A donor in a prolate valley

The masses along x, y and z are 1, 1 and 2. In effective atomic units H = ½p_x² + ½p_y² + 0.25p_z² − 1/r. Enclose E, the second level with L_z = m = 1 and even parity under z → −z, in the 3D continuum.

Bounds are rounded outwards (lower ones down, upper ones up), and each ε up to which W ≥ 0 is proved is rounded down. Gaps and percentages come from the printed numbers.

Lowering every inverse mass to 0.5 leaves a Coulomb level with n = 3, so E ≥ −1/(2·0.5·3²) ≥ −0.11112.

To prove E ≥ ε, show that H − ε has at most one negative eigenvalue. For a share t of the kinetic energy, write H − ε = [t(p² + λ²)/2 − 1/r] + W. The bracket is diagonal in the Sturmians, which are Coulomb functions with the common exponent λ and ⟨1/r⟩ = 1. Its entries are tλn − 1, with n = radial nodes + ℓ + 1, so only the first few are negative. W is a sum of squares ‖Xψ‖². Projecting each Xψ on a few Sturmians can only lower it, and leaves a finite matrix (Bazley–Fox).

Take t = 0.5, λ = 0.52 and ε = −0.06761, so that W = 0.25(p_x² + p_y²) + 0.00001. Drop the last term, which is positive. Let c₁ to c₉ be ψ's coefficients on (nℓ) = 2p, 3p, 4p, 4f, 5p, 5f, 6p, 6f, 6h. The bracket is nonnegative on all others, and on these it gives
  −0.48c₁² − 0.22c₂² + 0.04c₃² + 0.04c₄² + 0.3c₅² + 0.3c₆² + 0.56c₇² + 0.56c₈² + 0.56c₉².
Projected on n ≤ 5, the term in p_x² + p_y² adds
  0.2058(c₁ + (9/19)c₂ − (2√10/95)c₃ + 0.3727c₄ − (√5/19)c₅ + (4√30/133)c₆ − (√35/95)c₇ + 0.06989c₈)²
  + 0.2463(c₂ + (√10/6)c₃ − (√15/126)c₄ − (√5/9)c₅ + (4√30/63)c₆ − (√35/45)c₇ + (4√15/105)c₈)²
  + 0.2600(c₃ − (√6/42)c₄ + (4√2/15)c₅ − (2√3/105)c₆ − (√14/15)c₇ + (4√6/35)c₈)²
  + 0.2303(c₄ + (5√2/62)c₆ − (7/62)c₈ + (5√14/31)c₉)²
  + 0.1941(c₅ − (√6/28)c₆ + (2√7/7)c₇ − (3√3/28)c₈)²
  + 0.08986(c₆ + (√2/3)c₈ − (√7/15)c₉)²
  + 0.06500(c₇)²
  + 0.06500(c₈)²
  + 0.06500(c₉)².
The sum has the diagonal −0.274, 0.0725, 0.369, 0.300, 0.549, 0.430, 0.757, 0.681, 0.712. Eliminating c₉ down to c₁ gives the pivots 0.712, 0.681, 0.753, 0.425, 0.522, 0.269, 0.333, −0.0044, 1.31. With only one negative pivot, E ≥ −0.06761.

Now every square is projected on n ≤ N + 1 and ℓ ≤ max ℓ + 1. The upper bound is Rayleigh–Ritz's on n ≤ N, with its own λ, and both are checked in interval arithmetic.
N | max ℓ | functions | λ | t | lower | upper | gap/binding | seconds, given λ
3 | 2 | 2 | 0.5 | 0.49 | −0.0677 | −0.0614 | 0.099 | 0.03
4 | 3 | 4 | 0.5 | 0.49 | −0.0659 | −0.0623 | 0.056 | 0.02
6 | 5 | 9 | 0.5 | 0.49 | −0.06419 | −0.06377 | 0.0066 | 0.02
8 | 7 | 16 | 0.6 | 0.35 | −0.063960 | −0.063889 | 0.0011 | 0.02
11 | 10 | 30 | 0.8 | 0.19 | −0.0639100 | −0.06390420 | 9.1e-5 | 0.03
15 | 11 | 54 | 0.8 | 0.19 | −0.0639061 | −0.06390503 | 1.7e-5 | 0.03
21 | 13 | 98 | 1 | 0.12 | −0.063905171 | −0.063905083 | 1.4e-6 | 0.04
29 | 16 | 168 | 1.2 | 0.088 | −0.0639050958 | −0.0639050876 | 1.3e-7 | 0.06
The binding energy obeys 0.0639050876 ≤ −E ≤ 0.0639050958, and relative gaps use its lower end. The earlier lower bounds fall short of the best upper one by 74% (heaviest mass) and 5.8% (the worked projection).

At N = 15 and ε = −0.0639061, W = 0.405(p_x² + p_y²) + 0.155p_z² + 0.0031061. Without the term in p_x² + p_y², the bound is −0.24; without p_z², the bound is −0.081.

Keeping only the lowest angular momenta, at N = 15 and the same λ, with t searched afresh:
max ℓ | its weight in ψ at N = 29 (uncertified) | lower | upper
1 | 0.9688 | −0.076 | −0.0617
3 | 0.0297 | −0.06419 | −0.06372
5 | 0.0014 | −0.0639145 | −0.0638966
7 | 5.1e-5 | −0.0639064 | −0.06390473
9 | 1.5e-6 | −0.0639061 | −0.06390502

At N = 15 and λ = 0.8, a small t leaves more Sturmians with tλn < 1, and a large t makes W ≥ 0 fail sooner:
t | 1/(tλ) | W ≥ 0 is proved up to ε = | lower
0.02 | 62.5 | −0.00640 | none found
0.05 | 25.0 | −0.01600 | none found
0.1 | 12.5 | −0.03200 | −0.0639065
0.19 | 6.58 | −0.06080 | −0.0639061
0.34 | 3.68 | −0.10880 | −0.1089

The best Ritz function's moments (uncertified) are ⟨1/r⟩ ≈ 0.128, ⟨x² + y²⟩ ≈ 108, ⟨z²⟩ ≈ 26.0, ⟨p_x² + p_y²⟩ ≈ 0.101 and ⟨p_z²⟩ ≈ 0.0535.

Other levels, bounded the same way:
sector | level | lower | upper | level − E ≥ | ≤
m = 0, even in z | 1 | −0.620761 | −0.620710 | −0.556856 | −0.556804
m = 0, odd in z | 1 | −0.185558 | −0.185557 | −0.121653 | −0.121651
m = 1, odd in z | 1 | −0.073083 | −0.073079 | −0.009178 | −0.009173
m = 1, even in z | 1 | −0.141712 | −0.141700 | −0.077807 | −0.077794

Varying the mass along z:
mass along z | binding at least | at most
0.6 | 0.050052 | 0.050055
1.4 | 0.059416 | 0.059418
2 | 0.063905 | 0.063906
2.8 | 0.068736 | 0.068738